What does it cost to align the spins of Es²⁸⁺?

The einsteinium ion Es²⁸⁺ has 71 electrons and a fixed nucleus, with H = Σᵢ(−½∇ᵢ² − 99/rᵢ) + W (continuum, nonrelativistic, atomic units), where W sums 1/rᵢⱼ over 2485 pairs. Bound the lowest energy E(S) at total spin S = 1/2, 11/2, 23/2, 33/2, 43/2, 53/2, 61/2, 69/2 and 71/2, and compare it with the ground state's, E₀.

Bounds, including those on the percentage cost of full polarization, are rounded outwards (lower ones down, upper ones up). Gaps and percentages come from the printed numbers.

The Hartree–Fock determinant [Xe] 4f¹⁴ 5d³ ⁴F gives E₀ ≤ −30229. A multiplet of spin S or more has a component with 71/2 + S electrons up and 71/2 − S down, which fill levels separately. Without W, shell n holds n² of each at −4900.5/n²:

S | up, by shell | down, by shell | Σ 1/(2n²) | E(S) ≥
1/2 | 1 + 4 + 9 + 16 + 6 | 1 + 4 + 9 + 16 + 5 | 211/50 | −41361
11/2 | 1 + 4 + 9 + 16 + 11 | 1 + 4 + 9 + 16 | 211/50 | −41361
23/2 | 1 + 4 + 9 + 16 + 17 | 1 + 4 + 9 + 10 | 1661/400 | −40699
33/2 | 1 + 4 + 9 + 16 + 22 | 1 + 4 + 9 + 5 | 3277/800 | −40148
43/2 | 1 + 4 + 9 + 16 + 25 + 2 | 1 + 4 + 9 | 145/36 | −39477
53/2 | 1 + 4 + 9 + 16 + 25 + 7 | 1 + 4 + 4 | 275/72 | −37435
61/2 | 1 + 4 + 9 + 16 + 25 + 11 | 1 + 4 | 263/72 | −35801
69/2 | 1 + 4 + 9 + 16 + 25 + 15 | 1 | 77/24 | −31445
71/2 | 1 + 4 + 9 + 16 + 25 + 16 | 0 | 49/18 | −26681

This already excludes S = 71/2 for the ground state. Smearing the 71 electrons to Gaussians of width s lowers their repulsion, and their difference from a screening charge (charges q shaped like exp(−r²/a²)) has a positive Coulomb energy. Dropping that square gives Onsager's inequality W ≥ Σᵢu(rᵢ) − D, with u(r) = maxₛ[Σq erf(r/√(a² + s²))/r − 1/(√(2π)s)] and D = ΣΣqq′/√(π(a² + a′²)). That leaves independent electrons, whose lowest levels we add up. In −½∇² − 99/r + u with no condition on the spin, (q, a) = (3.3, 0.02), (12.6, 0.069), (31.3, 0.2), (23.6, 0.45) gives D ≤ 9544.16 and, per electron, the lower bounds 1s² −4361.28, 2s² −797.66, 2p⁶ −776.53, 3s² −229.47, 3p⁶ −218.59, 3d¹⁰ −197.75, 4s² −81.69, 4p⁶ −76.41, 4d¹⁰ −66.39, 4f¹⁴ −52.41, 5s² −37.80, 5p⁶ −35.44, 5d³ −31.12, so E₀ ≥ −21126.12 − 9544.16 ≥ −30671.

Refitting the screening for each S, and taking a determinant of that spin, brackets each excitation energy:

S | determinant | E(S) ≤ | E(S) ≥ | E(S) − E₀
1/2 | [Xe] 4f¹⁴ 5d³ | −30229 | −30671 | 0 to 442
11/2 | [Kr] 4d¹⁰ 4f¹⁴ 5s 5p³ 5d⁵ 5f² | −30201 | −30640 | 0 to 470
23/2 | [Kr] 4d¹⁰ 4f⁸ 5s 5p³ 5d⁵ 5f⁷ 6s | −30037 | −30460 | 0 to 634
33/2 | [Kr] 4d⁶ 4f⁷ 5s 5p³ 5d⁵ 5f⁷ 5g⁵ 6s | −29804 | −30212 | 17 to 867
43/2 | [Ar] 3d¹⁰ 4s 4p³ 4d⁵ 4f⁷ 5s 5p³ 5d⁵ 5f⁷ 5g⁹ 6s 6p | −29505 | −29893 | 336 to 1166
53/2 | [Ar] 3d⁵ 4s 4p³ 4d⁵ 4f⁷ 5s 5p³ 5d⁵ 5f⁷ 5g⁹ 6s 6p³ 6d³ | −28504 | −28854 | 1375 to 2167
61/2 | [Ne] 3s 3p³ 3d⁵ 4s 4p³ 4d⁵ 4f⁷ 5s 5p³ 5d⁵ 5f⁷ 5g⁹ 6s 6p³ 6d⁵ 6f² | −27557 | −27872 | 2357 to 3114
69/2 | 1s² 2s 2p³ 3s 3p³ 3d⁵ 4s 4p³ 4d⁵ 4f⁷ 5s 5p³ 5d⁵ 5f⁷ 5g⁹ 6s 6p³ 6d⁵ 6f⁶ | −24204 | −24449 | 5780 to 6467
71/2 | 1s 2s 2p³ 3s 3p³ 3d⁵ 4s 4p³ 4d⁵ 4f⁷ 5s 5p³ 5d⁵ 5f⁷ 5g⁹ 6s 6p³ 6d⁵ 6f⁷ | −19733 | −19940 | 10289 to 10938

Here are the certificates for four of these rows. For S = 23/2, (q, a) = (3.1, 0.019), (12.9, 0.069), (27.5, 0.19), (27.2, 0.49) and D ≤ 9068.86 (the unrounded sum of self-energies near 202, 962, 1588, 602 and cross terms near 631, 504, 194, 1980, 800, 1606). For S = 33/2, (q, a) = (2.8, 0.018), (11.3, 0.063), (24.6, 0.17), (31.9, 0.48) and D ≤ 8766.85 (the unrounded sum of self-energies near 174, 809, 1420, 846 and cross terms near 545, 455, 210, 1730, 840, 1739). For S = 61/2, (q, a) = (2.7, 0.018), (10.7, 0.062), (22.1, 0.21), (34.9, 0.56) and D ≤ 7129.63 (the unrounded sum of self-energies near 162, 737, 928, 868 and cross terms near 505, 319, 190, 1219, 748, 1455). For S = 71/2, (q, a) = (2.9, 0.03), (11.2, 0.1), (27.3, 0.28), (29.4, 0.66) and D ≤ 5990.76 (the unrounded sum of self-energies near 112, 500, 1062, 522 and cross terms near 351, 317, 146, 1160, 557, 1263). Lower bounds on the filled levels:

subshell | S = 23/2 | S = 33/2 | S = 61/2 | S = 71/2
1s | 1↑ 1↓ −4370.91 | 1↑ 1↓ −4377.72 | 1↑ 1↓ −4438.42 | 1↑ −4552.51
2s | 1↑ 1↓ −807.10 | 1↑ 1↓ −814.34 | 1↑ 1↓ −866.80 | 1↑ −925.07
2p | 3↑ 3↓ −786.21 | 3↑ 3↓ −793.44 | 3↑ 3↓ −847.75 | 3↑ −914.52
3s | 1↑ 1↓ −238.32 | 1↑ 1↓ −244.43 | 1↑ −279.68 | 1↑ −304.26
3p | 3↑ 3↓ −227.52 | 3↑ 3↓ −233.78 | 3↑ −270.62 | 3↑ −297.74
3d | 5↑ 5↓ −206.77 | 5↑ 5↓ −213.41 | 5↑ −254.14 | 5↑ −284.89
4s | 1↑ 1↓ −87.72 | 1↑ 1↓ −91.30 | 1↑ −108.93 | 1↑ −119.39
4p | 3↑ 3↓ −82.51 | 3↑ 3↓ −86.15 | 3↑ −104.32 | 3↑ −115.58
4d | 5↑ 5↓ −72.66 | 5↑ 1↓ −76.47 | 5↑ −95.95 | 5↑ −108.12
4f | 7↑ 1↓ −59.22 | 7↑ −63.45 | 7↑ −85.29 | 7↑ −97.41
5s | 1↑ −40.21 | 1↑ −41.48 | 1↑ −48.98 | 1↑ −53.39
5p | 3↑ −37.81 | 3↑ −39.06 | 3↑ −46.63 | 3↑ −51.24
5d | 5↑ −33.39 | 5↑ −34.63 | 5↑ −42.33 | 5↑ −47.08
5f | 7↑ −27.69 | 7↑ −28.91 | 7↑ −36.72 | 7↑ −41.14
5g | empty | 5↑ −22.88 | 9↑ −29.92 | 9↑ −33.67
6s | 1↑ −22.88 | 1↑ −23.39 | 1↑ −26.30 | 1↑ −28.00
6p | empty | empty | 3↑ −25.12 | 3↑ −26.86
6d | empty | empty | 5↑ −22.97 | 5↑ −24.69
6f | empty | empty | 2↑ −20.20 | 7↑ −21.68

So E(23/2) ≥ −21390.90 − 9068.86 ≥ −30460, E(33/2) ≥ −21444.84 − 8766.85 ≥ −30212, E(61/2) ≥ −20741.60 − 7129.63 ≥ −27872 and E(71/2) ≥ −13948.98 − 5990.76 ≥ −19940. As −30212 > −30229, every ground state of Es²⁸⁺ has S ≤ 31/2. S = 23/2 is not excluded: its determinant is 192 above the best one, but its gap is 423. Between neighbouring rows the bounds prove E(43/2) < E(53/2), E(53/2) < E(61/2), E(61/2) < E(69/2) and E(69/2) < E(71/2).

Each gap, split by evaluating the steps in the determinant, against its exchange energy X (uncertified):

S | gap | smearing loss | dropped square | the rest | X | gap/X
1/2 | 442 | 193 | 246 | 3 | 457 | 0.97
11/2 | 439 | 191 | 244 | 4 | 458 | 0.96
23/2 | 423 | 183 | 237 | 3 | 450 | 0.94
33/2 | 408 | 175 | 229 | 4 | 445 | 0.92
43/2 | 388 | 166 | 219 | 3 | 446 | 0.87
53/2 | 350 | 148 | 200 | 2 | 424 | 0.83
61/2 | 315 | 130 | 182 | 3 | 417 | 0.76
69/2 | 245 | 98 | 145 | 2 | 386 | 0.63
71/2 | 207 | 77 | 129 | 1 | 361 | 0.57

From S = 1/2 to 71/2 the antiparallel pairs, which no Fermi hole keeps apart, go from 1260 to 0, and the smearing loss from 42% to 21% of X. Full polarization costs between 34.0% and 35.7% of the total binding energy.